Casimir inequalities for the spin-(3/2, 3/2, ½) Heisenberg triangular tube

Each cell n ∈ ℤ has spins aₙ, bₙ and cₙ of lengths 3/2, 3/2 and ½ (ħ = 1), and

H = Σₙ [aₙ·aₙ₊₁ + bₙ·bₙ₊₁ + cₙ·cₙ₊₁ + aₙ·bₙ + bₙ·cₙ + aₙ·cₙ].

Bound the ground-state energy per cell, e, in exact rationals by adding angular momenta.

Bounds are rounded outwards (lower ones down, upper ones up), but a fraction's decimal after ≈ is rounded to the nearest. The gap and percentages come from the printed bounds, and the one after “at most” is rounded up.

Averaged over n, let x = ⟨aₙ·aₙ₊₁ + bₙ·bₙ₊₁⟩/2, y = ⟨cₙ·cₙ₊₁⟩, z = ⟨aₙ·bₙ⟩ and u = ⟨aₙ·cₙ + bₙ·cₙ⟩/2, so that e = 2x + y + z + 2u. A block here is two groups of spins, with one coupling inside each and one between them. The pairs in a group of total length A add up to [A(A + 1) − Σs(s + 1)]/2, and groups of lengths A ≥ B have a scalar product in [−B(A + 1), AB]. A block's lowest level, averaged over its images under the lattice's symmetries, is a linear inequality on the means, and a linear program combines these.

Single bonds give x ≥ −15/4, y ≥ −3/4, z ≥ −15/4 and u ≥ −5/4, so e ≥ −15/2 − 3/4 − 15/4 − 5/2 = −29/2 = −14.5.

Blocks of three spins:
- a₂·(a₁ + a₃) ≥ −3/2×(3 + 1), so x ≥ −3 (the last optimum had −15/4).
- c₂·(c₁ + c₃) ≥ −½×(1 + 1), so y ≥ −1/2 (was −3/4).
- (a₁ + b₁ + c₁)² ≥ 3/4 (spin ½ or more) puts its three pairs' sum at or above (3/4 − 2×15/4 − 3/4)/2, so z + 2u ≥ −15/4 (was −25/4).
Then e = 2x + y + (z + 2u) ≥ −6 − 1/2 − 15/4 = −41/4 = −10.25. An optimal point is x = −3, y = −1/2, z = −11/4, u = −1/2.

Blocks of up to four spins:
- a₂·(a₁ + b₂ + a₃) ≥ −3/2×(9/2 + 1), so 2x + z ≥ −33/4 (was −35/4).
- With a₁ + b₁ of length 0, 1, 2 or 3, 4 c₁·(a₁ + b₁) + a₁·b₁ is at least 0 − 15/4 = −15/4, −4 − 11/4 = −27/4, −6 − 3/4 = −27/4 or −8 + 9/4 = −23/4, so z + 8u ≥ −27/4.
Then e = (1/2)x + (3/4)(2x + z) + y + (1/4)(z + 8u) ≥ −3/2 − 99/16 − 1/2 − 27/16 = −79/8 = −9.875. An optimal point is x = −3, y = −1/2, z = −9/4, u = −9/16. Such blocks of five or six gain nothing in x, y, z and u alone.

Bring in the uncoupled p = ⟨aₙ·cₙ₊₁ + bₙ·cₙ₊₁ + cₙ·aₙ₊₁ + cₙ·bₙ₊₁⟩/4, which must cancel in the end:
- With a₂ + c₂ of length 1 or 2, 4 (a₂ + c₂)·(a₁ + b₂ + a₃) + 11 a₂·c₂ is at least −22 − 55/4 = −143/4 or −44 + 33/4 = −143/4, so 8x + 4z + 15u + 8p ≥ −143/4.
- With a₂ + b₂ of length 0, 1, 2 or 3, −4 c₁·(a₂ + b₂) + a₂·b₂ is at least 0 − 15/4 = −15/4, −2 − 11/4 = −19/4, −4 − 3/4 = −19/4 or −6 + 9/4 = −15/4, so z − 8p ≥ −19/4.
Then e = (4/15)x + (1/3)(2x + z) + (2/15)(8x + 4z + 15u + 8p) + y + (2/15)(z − 8p) ≥ −4/5 − 11/4 − 143/30 − 1/2 − 19/30 = −189/20 = −9.45. An optimal point is x = −3, y = −1/2, z = −9/4, u = −7/20, p = 5/16.

Bring in the uncoupled q = ⟨aₙ·bₙ₊₁ + bₙ·aₙ₊₁⟩/2 and r = ⟨aₙ·aₙ₊₂ + bₙ·bₙ₊₂⟩/2, which must cancel in the end:
- With a₁ + b₂ + c₂ + a₃ of length 0, 1, 2, 3, 4 or 5, 10 a₂·(a₁ + b₂ + c₂ + a₃) + 3 (a₁·b₂ + a₁·c₂ + a₁·a₃ + b₂·c₂ + b₂·a₃ + c₂·a₃) is at least −18, −40, −54, −60, −63 or −63, so 20x + 10z + 13u + 6p + 6q + 3r ≥ −63.
- Of the 10 choices of length for a₁ + b₂ + a₃ and a₂ + c₂, 36 (a₂ + c₂)·(a₁ + b₂ + a₃) + 8 (a₁·b₂ + a₁·a₃ + b₂·a₃) + 99 a₂·c₂ is least at (7/2, 1), (9/2, 1) and (9/2, 2), the first giving −162 + 18 − 495/4 = −1071/4, so 72x + 36z + 135u + 72p + 16q + 8r ≥ −1071/4.
- With a₁ + c₂ + a₃ of length ½, 3/2, 5/2 or 7/2, 7 a₂·(a₁ + c₂ + a₃) + 3 (a₁·c₂ + a₁·a₃ + c₂·a₃) is at least −35/4 − 45/4 = −20, −105/4 − 27/4 = −33, −147/4 + 3/4 = −36 or −189/4 + 45/4 = −36, so 14x + 7u + 6p + 3r ≥ −36.
- With b₁ + c₁ of length 1 or 2, −4 a₂·(b₁ + c₁) + 3 b₁·c₁ is at least −6 − 15/4 = −39/4 or −12 + 9/4 = −39/4, so 3u − 4p − 4q ≥ −39/4.
- a₁·a₃ ≤ 3/2×3/2, so r ≤ 9/4.
Then e = (1679/19530)(20x + 10z + 13u + 6p + 6q + 3r) + (25/7812)(72x + 36z + 135u + 72p + 16q + 8r) + (1/279)(14x + 7u + 6p + 3r) + y + (7/279)(z − 8p) + (791/5580)(3u − 4p − 4q) − (821/2790)r ≥ −1679/310 − 425/496 − 4/31 − 1/2 − 133/1116 − 10283/7440 − 821/1240 = −10117/1116 ≈ −9.0654. An optimal point is x = −1655/558, y = −1/2, z = −599/372, u = −571/1116, p = 73/186, q = 103/62, r = 9/4.

All two-group blocks of up to six among seven consecutive spins (ordered a₁, b₁, c₁, a₂, …), with 10 unknowns, give e ≥ −1697/188 ≈ −9.0266 from 9 inequalities, a separate certificate that is not printed. The uncoupled p, q and r were picked with hindsight, by trying subsets of the means in this program's certificate.

From above, take products of blocks in which two groups at full length are coupled to their least total spin. The projection theorem gives the moments, and a bond between blocks has their product. Periods of 1, 2 and 3 cells were searched.
- Single spins, repeated every two cells: point a₁, c₁, b₂ up and b₁, a₂, c₂ down. Then x = −9/4, y = −1/4, z = −9/4 and u = (−2×3/4 + 2×3/4)/4 = 0, so e ≤ −7.
- Pairs, repeated every two cells: couple c₁ with c₂ to a singlet, so that ⟨c₁·c₂⟩ = −3/4; point a₁, b₂ up and b₁, a₂ down. Then x = −9/4, y = (−3/4 + 0)/2 = −3/8, z = −9/4 and u = 0, so e ≤ −57/8 = −7.125.
- Up to four spins: nothing lower was found.

Numerically, weighted clusters of 8 spins certify e ≥ −9.237 (0.3 s for the best cluster tried), and a matrix-product state of bond dimension 32 certifies e ≤ −8.439 (2 s). The gap between the rational bounds −1697/188 (from all two-group blocks) and −57/8 is 1.90, about 23% of |e| ≈ 8.439. By the numerical bounds, the rational lower bound's own error is at most 31% of that gap.

The matrix-product state has x = −2.578, y = −0.407, z = −2.531, u = −0.172, p = 0.114, q = 2.009 and r = 1.886 (uncertified). Its excess over −10117/1116, which includes its own error, is the sum of each inequality's slack times its multiplier:

inequality | slack | multiplier | product
20x + 10z + 13u + 6p + 6q + 3r ≥ −63 | 2.290 | 1679/19530 | 0.197
72x + 36z + 135u + 72p + 16q + 8r ≥ −1071/4 | 23.238 | 25/7812 | 0.074
14x + 7u + 6p + 3r ≥ −36 | 5.046 | 1/279 | 0.018
y ≥ −1/2 | 0.093 | 1 | 0.093
z − 8p ≥ −19/4 | 1.307 | 7/279 | 0.033
3u − 4p − 4q ≥ −39/4 | 0.742 | 791/5580 | 0.105
r ≤ 9/4 | 0.364 | 821/2790 | 0.107

These products, from the rounded means, add up to 0.627.